A spin-3 Bose gas with collision energies 1, 5, 0, 6: bounds for all particle numbers

N bosons of spin f = 3 share one spatial mode, so each has 7 states. With n_F the number of pairs of total spin F = 0, 2, 4, 6,
H = n₀ + 5 n₂ + 6 n₆.
Bound the ground-state energy E_N for every N, and the energy per pair e = lim 2E_N/N².

Bounds are rounded outwards (lower ones down, upper ones up).

The energy per pair is linear in the fractions x_F of pairs with each F, and any condensate bounds it from above. In one Zeeman state the x_F are squared Clebsch–Gordan coefficients, and the energies are about 6 for |3⟩, 3.273 for |2⟩, 4.156 for |1⟩ and 3.693 for |0⟩. The lowest has x = (0, 0, 5/11, 6/11). Among all superpositions of two Zeeman states, the following have the two lowest interior minima. The state √p |2⟩ + √(1 − p) |−2⟩ has (36/11) p² + (36/11) (1 − p)² + (116/77) p(1 − p), which is 155/77 ≤ 2.013 at p = 1/2. The state √p |3⟩ + √(1 − p) |0⟩ has 6 p² + (853/231) (1 − p)² + (24/11) p(1 − p), which is at most 2.792 at p = 0.346. A search over all 7 amplitudes finds nothing below the best of these, so e ≤ 2.013, with x ≈ (0.143, 0, 0.545, 0.312).

For k = 1, …, 6, the rank-k multipole's square, N + 2 Σ R_k(F) n_F with the 6j symbol R_k(F) = 7{3 3 F; 3 3 k}, isn't negative. So G_k = Σ R_k(F) x_F ≥ −1/(N − 1), which tends to 0. Minimizing over the x_F under such conditions bounds e from below. Start from e ≥ 0 at x₄ = 1, and each time impose the violated one that gains most.
1. G₁ = (−12 x₀ − 9 x₂ − 2 x₄ + 9 x₆)/12 is −1/6 there. Imposing G₁ ≥ 0 gives e ≥ 1.090, at x₄ = 9/11 and x₆ = 2/11. In its place, G₂ (which was −0.50) would give 0.333.
2. G₂ = (60 x₀ + 19 x₂ − 30 x₄ + 25 x₆)/60 is −1/3 there. Imposing G₂ ≥ 0 gives e ≥ 2.012, at x₀ = 1/7, x₄ = 6/11 and x₆ = 24/77.
All 6 now hold. As Σ x_F = 1,
x₀ + 5 x₂ + 6 x₆ = 155/77 + (291/77) G₁ + (213/77) G₂ + (272/55) x₂,
so for every N, (155/77) N(N − 1) − (72/11) N ≤ 2E_N ≤ (155/77) N(N − 1).

The two sides meet: e = 155/77, against a mean of 26/7 over all pair states. So the condensate √(1/2) |2⟩ + √(1/2) |−2⟩ is a global minimum, and any other also has G₁ = G₂ = x₂ = 0. Unrounded, the best condensate has G₁ = 0, G₂ = 0, G₃ = 0, G₄ ≈ 0.42, G₅ = 0, G₆ ≈ 0.17.

At finite N, the bounds on E_N are:
N | ≥ (same certificate) | ≥ (linear program at this N) | ≤ (diagonalization) | ≤ (condensate)
8 | 30.1 | 30.1 | 40.4 | 56.4
9 | 43.0 | 43.0 | 56.2 | 72.5
12 | 93.5 | 93.5 | 108.6 | 132.9
16 | 189.1 | 189.1 | 208.9 | 241.6
24 | 477.0 | 477.0 | 506.2 | 555.6